Particular solutions in a notched pentagon

The vertices are A(0, 0), B(6, 0), C(5, 2), D(4, 1) and E(1, 2), anticlockwise. Enclose the lowest eigenvalues of the continuum −∇² with hard walls.

Bounds are rounded outwards (lower ones down, upper ones up), and the relative error ε is rounded up.

In polar coordinates about a corner, with θ = 0 on the next side and continuous across the polygon, write [ν] = J_ν(2.17r) sin νθ. If ν is a multiple of 180°/angle, this vanishes on both adjacent sides. The sum u of the terms below solves −∇²u = 2.17²u exactly, and is fitted to be small on the walls. Every fit starts from an accurate finite-element estimate of the level.

corner | angle | terms | r, θ at (1.8, 0.8) | value there
A | 63.43° | 0.78[2.838] + 0.47[5.675] | 1.970, 24.0° | 0.3438
B | 63.43° | 0.03[2.838] | 4.276, 52.7° | −0.0010
C | 71.57° | −0.14[2.515] − 0.05[5.030] | 3.418, −24.4° | −0.0244
D | 243.43° | 0.13[0.739] + 0.04[1.479] + 0.17[2.218] + 0.13[2.958] + 0.01[4.437] + 0.11[5.176] | 2.209, 23.6° | 0.0814
E | 98.13° | 1.2[1.834] − 0.4[3.669] + 0.47[5.503] | 1.442, 60.3° | 0.5944

side | u at its midpoint, corner by corner | proved bound on its size along the side
AB | 0.07681 − 0.07677 = 0.00004 | 0.020
BC | −0.026 + 0.033 + 0.001 = 0.008 | 0.025
CD | 0.0325 + 0.0096 − 0.0430 = −0.0009 | 0.018
DE | −0.0228 − 0.0073 + 0.0141 = −0.0160 | 0.017
EA | 0.0020 + 0.0236 − 0.0176 = 0.0080 | 0.015

On the disc of radius 0.8 about (1.8, 0.8), the angular mean of u is 0.9942 J₀(2.17r), whose square integrates to 0.9942²π×0.8²(J₀² + J₁²), with J₀ = 0.3772 and J₁ = 0.5796 at the rim. So ‖u‖ ≥ 0.974. Then ε = (wall maximum)√area/‖u‖ ≤ 0.025√8/0.974 ≤ 0.073, and Moler–Payne puts a level between 2.17²/(1 ± ε), in [4.38, 5.08]. It is λ₁, since finite elements prove λ₂ ≥ 7.10. Longer sums, with the wavenumber refitted, give:

terms | relative error ε | lower | upper | time
16 | 0.064 | 4.42 | 5.03 | 0.2 s
24 | 0.012 | 4.65 | 4.78 | 0.3 s
32 | 0.00058 | 4.7127 | 4.7182 | 0.3 s
40 | 7.3×10⁻⁵ | 4.71510 | 4.71580 | 0.4 s
48 | 3.8×10⁻⁵ | 4.71526 | 4.71563 | 0.4 s

With one corner left out and all 32 terms placed at the others, ε is 0.067 without D (ν = 0.739), 0.0067 without E (ν = 1.834), 0.00067 without A (ν = 2.838), 0.00047 without B (ν = 2.838) and 0.00038 without C (ν = 2.515).

Higher levels are enclosed in the same way, and numbered by finite-element bounds on their neighbours.

level | the one before ≤ | the next ≥ | ε, 48 terms | enclosure
2 | 4.72 | 7.88 | 0.00050 | 7.2066 to 7.2139
3 | 7.22 | 10.9 | 0.00052 | 7.9804 to 7.9888
4 | 7.99 | 13.7 | 0.00053 | 11.115 to 11.128